Proving Temple's hypothesis for ¹Σ⁺, ³Σ⁺ and ³Π in BBe⁷⁺ at R = 0.4 bohr

Two electrons move in the continuum around fixed nuclei: B and Be are a distance R apart, where R = 0.4. In atomic units Ĥ = h₁ + h₂ + 1/r₁₂, with h = −∇²/2 − 5/r_B − 4/r_Be. Energies omit the nuclear repulsion, 20/0.4 = 50. The point group is C∞v, of whose rotations about the z axis only multiples of 45° are used to sort the states. In each of the sectors ¹Σ⁺ (totally symmetric), ³Σ⁺ and ³Π (transforming like x), the levels are E₀ ≤ E₁ ≤ …, with each multiplet counted once. How much repulsion must a bound on E₁ keep for Temple's inequality to bound E₀?

Bounds are rounded outwards (lower ones and ρ down, upper ones up). Gaps and widths come from the printed numbers, and the gaps are rounded up.

For a normalized ψ of K symmetrized correlated Gaussians, λ = ⟨Ĥ⟩ is an upper bound and r = (Ĥ − λ)ψ is the residual. If λ < ρ ≤ E₁, then (Ĥ − E₀)(Ĥ − ρ) ≥ 0, which gives Temple's E₀ ≥ λ − ‖r‖²/(ρ − λ). Even with half its kinetic energy, h is certified to stay above −37. So with T the electrons' kinetic energy and any s > 0, Ĥ + c ≥ (T + s)/2 for c = 74 + s/2. Dividing the product by Ĥ + c discounts the residual's short wavelengths, and gives the weighted bound E₀ ≥ λ − μ(ρ + c)/(ρ − λ) for a certified μ ≥ 2⟨r|(T + s)⁻¹|r⟩. Both norms are rounded up far enough to cover the rounding of λ.

The states of h below −2.02 are counted by the eigenvalues above 1 of its Birman–Schwinger kernel. Expanding that in 1300 Sturmians, with a bound on the rest, shows that eigenvalue number 31 is at most 0.931, so there are only 30: 10×σ + 6×π + 3×δ + φ. Gaussian orbitals |i⟩ approximate those, and 3×σ + 2×π more, marked °, allow for correlation. Bounds on their residuals prove h ≥ Σ eᵢ|i⟩⟨i| − 2.02(1 − P), where P projects on all 37. These are the main ones used below, with their radius about the centre of charge, their mean inverse distance from each kind of centre (which shows where they sit) and their e:

orbital | √⟨r²⟩ | ⟨1/r_B⟩ | ⟨1/r_Be⟩ | e
1σ | 0.322 | 4.68 | 3.52 | −23.703
2σ | 0.493 | 3.02 | 3.47 | −13.098
1π | 0.700 | 1.82 | 1.76 | −8.884
3σ | 0.958 | 1.54 | 1.37 | −7.564
4σ | 1.3 | 1.14 | 1.21 | −5.128
2π | 1.2 | 1.03 | 1.03 | −4.576
3π | 1.6 | 0.87 | 0.85 | −4.130
6σ | 1.9 | 0.77 | 0.71 | −3.686
7σ | 2.5 | 0.61 | 0.64 | −2.769
4π | 2.5 | 0.57 | 0.57 | −2.561
10σ | 3.3 | 0.46 | 0.44 | −2.176
11σ° | 1.1 | 3.43 | 4.38 | −0.185
7π° | 1.1 | 2.01 | 2.40 | −0.020
8π° | 1.2 | 2.58 | 1.96 | 0.151
12σ° | 0.95 | 2.90 | 2.94 | 0.212
13σ° | 1.2 | 4.09 | 2.43 | 0.937

Without repulsion a configuration has its bare energy, the sum of its e. A state with an electron outside P is only known to lie above −23.703 − 2.02 = −25.723, a ceiling on every bound from these orbitals. Bazley's projection restores part of the repulsion: by Cauchy–Schwarz, 1/r₁₂ is at least the operator that is (Q r₁₂ Q)⁻¹ on a set Q of configurations and 0 elsewhere, so that replacement lowers every level. A bound is set either by an eigenvalue of the matrix inside Q or by something left outside. Q starts from the lowest two configurations. Each later step adds the lowest one outside if that holds the bound down, and otherwise the one that gains most at that step. The first few give a certificate: with their bare energies D on a diagonal and a rounded matrix M ≥ Q r₁₂ Q, completing squares in D + M⁻¹ − x leaves as many negative ones as there are eigenvalues below x. That is done with the exact M⁻¹ and shown rounded, without terms under 0.0005, and rounding M and x can leave it a little below the table's row for the same configurations. The conclusions use each table's last row, and not these short certificates. Each table also shows how far below λ the two bounds on E₀ fall with that ρ, rounded up.

¹Σ⁺ has 13·14/2 (σ⊗σ) + 8·9/2 (π⊗π) + 3·4/2 (δ⊗δ) + 1·2/2 (φ⊗φ) = 134 configurations. With K = 256 (21 s), λ = −44.2849754, ‖r‖² = 2.83, s = 20, c = 84 and μ = 4.64×10⁻⁶.

added to Q | its bare energy | ρ set by | ρ | ρ − λ | Temple gap | weighted gap
nothing |  | 1σ 2σ | −36.81 | 7.4749754 | 0.379 | 0.0000293
(1σ)² | −23.703 − 23.703 = −47.406 | 1σ 2σ | −36.81 | 7.4749754 | 0.379 | 0.0000293
1σ 2σ | −23.703 − 13.098 = −36.801 | Q's matrix | −34.61 | 9.6749754 | 0.293 | 0.0000237
1σ 4σ | −23.703 − 5.128 = −28.831 | Q's matrix | −34.53 | 9.7549754 | 0.291 | 0.0000236
1σ 11σ° | −23.703 − 0.185 = −23.888 | Q's matrix | −34.44 | 9.8449754 | 0.288 | 0.0000234
1σ 7σ | −23.703 − 2.769 = −26.472 | Q's matrix | −34.37 | 9.9149754 | 0.286 | 0.0000233
2σ 12σ° | −13.098 + 0.212 = −12.886 | Q's matrix | −34.34 | 9.9449754 | 0.285 | 0.0000232
all 134 |  | Q's matrix | −34.16 | 10.1249754 | 0.280 | 0.0000229

Dropping the repulsion already gives ρ > λ. For the first three, with x = −34.534:

rows of M | rows of M⁻¹, to four decimals | diagonal of D + M⁻¹ − x
0.412  −0.031  −0.008 | 2.4411  0.1763  0.0358 | −10.4309
−0.031  0.459  −0.147 | 0.1763  2.2753  0.2647 | 0.0083
−0.008  −0.147  1.269 | 0.0358  0.2647  0.8189 | 6.5219

The quadratic form is about −10.431(v₁ − 0.017v₂ − 0.003v₃)² + 6.522(v₃ + 0.041v₂)² + 0.0005v₂². Outside Q nothing is below 1σ 3σ at −31.267, so E₁ ≥ −34.534, against the table's −34.53.

³Σ⁺ has 13·12/2 (σ⊗σ) + 8·7/2 (π⊗π) + 3·2/2 (δ⊗δ) = 109 configurations. With K = 256 (21 s), λ = −34.952213, ‖r‖² = 3.68, s = 20, c = 84 and μ = 1.98×10⁻⁵.

added to Q | its bare energy | ρ set by | ρ | ρ − λ | Temple gap | weighted gap
nothing |  | 1σ 3σ | −31.27 | 3.682213 | 1.00 | 0.000284
1σ 2σ | −23.703 − 13.098 = −36.801 | 1σ 3σ | −31.27 | 3.682213 | 1.00 | 0.000284
1σ 3σ | −23.703 − 7.564 = −31.267 | Q's matrix | −30.21 | 4.742213 | 0.777 | 0.000225
1σ 6σ | −23.703 − 3.686 = −27.389 | Q's matrix | −30.18 | 4.772213 | 0.772 | 0.000224
1σ 13σ° | −23.703 + 0.937 = −22.766 | Q's matrix | −30.15 | 4.802213 | 0.767 | 0.000223
1σ 10σ | −23.703 − 2.176 = −25.879 | Q's matrix | −30.13 | 4.822213 | 0.764 | 0.000222
1π 8π° | −8.884 + 0.151 = −8.733 | Q's matrix | −30.12 | 4.832213 | 0.762 | 0.000221
all 109 |  | Q's matrix | −30.09 | 4.862213 | 0.757 | 0.000220

Dropping the repulsion already gives ρ > λ. For the first three, with x = −30.179:

rows of M | rows of M⁻¹, to four decimals | diagonal of D + M⁻¹ − x
0.623  −0.012  −0.004 | 1.6056  0.0220  0.0064 | −5.0164
−0.012  0.947  −0.249 | 0.0220  1.0949  0.1470 | 0.0069
−0.004  −0.249  1.855 | 0.0064  0.1470  0.5588 | 3.3488

The quadratic form is about −5.016(v₁ − 0.004v₂ − 0.001v₃)² + 3.349(v₃ + 0.044v₂)² + 0.0005v₂². Outside Q nothing is below 1σ 4σ at −28.831, so E₁ ≥ −30.179.

³Π has 13·8 (σ⊗π) + 8·3 (π⊗δ) + 3·1 (δ⊗φ) = 131 configurations. With K = 256 (28 s), λ = −31.038739, ‖r‖² = 4.05, s = 20, c = 84 and μ = 4.67×10⁻⁵. This ψ also reaches ³Φ, which Bazley's bound puts above −25.723.

added to Q | its bare energy | ρ set by | ρ | ρ − λ | Temple gap | weighted gap
nothing |  | 1σ 2π | −28.279 | 2.759739 | 1.47 | 0.000943
1σ 1π | −23.703 − 8.884 = −32.587 | 1σ 2π | −28.279 | 2.759739 | 1.47 | 0.000943
1σ 2π | −23.703 − 4.576 = −28.279 | 1σ 3π | −27.833 | 3.205739 | 1.27 | 0.000819
1σ 3π | −23.703 − 4.130 = −27.833 | Q's matrix | −27.433 | 3.605739 | 1.13 | 0.000733
1σ 4π | −23.703 − 2.561 = −26.264 | Q's matrix | −27.402 | 3.636739 | 1.12 | 0.000727
1σ 7π° | −23.703 − 0.020 = −23.723 | Q's matrix | −27.369 | 3.669739 | 1.11 | 0.000721
1σ 8π° | −23.703 + 0.151 = −23.552 | Q's matrix | −27.366 | 3.672739 | 1.11 | 0.000721
all 131 |  | Q's matrix | −27.351 | 3.687739 | 1.10 | 0.000718

Dropping the repulsion already gives ρ > λ. For the first three, with x = −27.434:

rows of M | rows of M⁻¹, to four decimals | diagonal of D + M⁻¹ − x
0.746  −0.018  −0.191 | 1.3844  0.0185  0.1696 | −3.7686
−0.018  1.183  0.018 | 0.0185  0.8457  −0.0075 | 0.0007
−0.191  0.018  1.557 | 0.1696  −0.0075  0.6632 | 0.2642

The quadratic form is about −3.769(v₁ − 0.005v₂ − 0.045v₃)² + 0.272(v₃ − 0.025v₂)² + 0.0006v₂². Outside Q nothing is below 1σ 4π at −26.264, so E₁ ≥ −27.434, against the table's −27.433.

Below, E₀ is enclosed by λ and the smallest gap. Separate Ritz calculations bound E₁ from above. The width of E₀'s enclosure is given relative to the ionization energy (the ion's ground energy, from a separate trial function, less this level's upper bound: −23.698 + 44.284 = 20.586 for ¹Σ⁺, −23.698 + 34.952 = 11.254 for ³Σ⁺, −23.698 + 31.038 = 7.340 for ³Π).

sector | leading configurations of E₀ → E₁ (uncertified) | E₀ | width | E₁ | E₁ − E₀
¹Σ⁺ | (1σ)² (over 99%) → 1σ 2σ (98%) | [−44.2849983, −44.2849754] | 0.00011% | [−34.16, −33.921] | [10.124, 10.364]
³Σ⁺ | 1σ 2σ (over 99%) → 1σ 3σ (99%) | [−34.952433, −34.952213] | 0.0020% | [−30.09, −30.061] | [4.862, 4.892]
³Π | 1σ 1π (99%) → 1σ 2π (97%) | [−31.039457, −31.038739] | 0.0098% | [−27.351, −27.311] | [3.687, 3.729]

The second Ritz value of ψ's Gaussians, −33.914 in ¹Σ⁺, −30.050 in ³Σ⁺ and −27.159 in ³Π, is above E₁ and would be a false ρ. The lowest triplet is ³Σ⁺, as the same methods give ³Π ≥ −31.039457, ³Δ ≥ −27.212 and at least −25.723 in every other sector.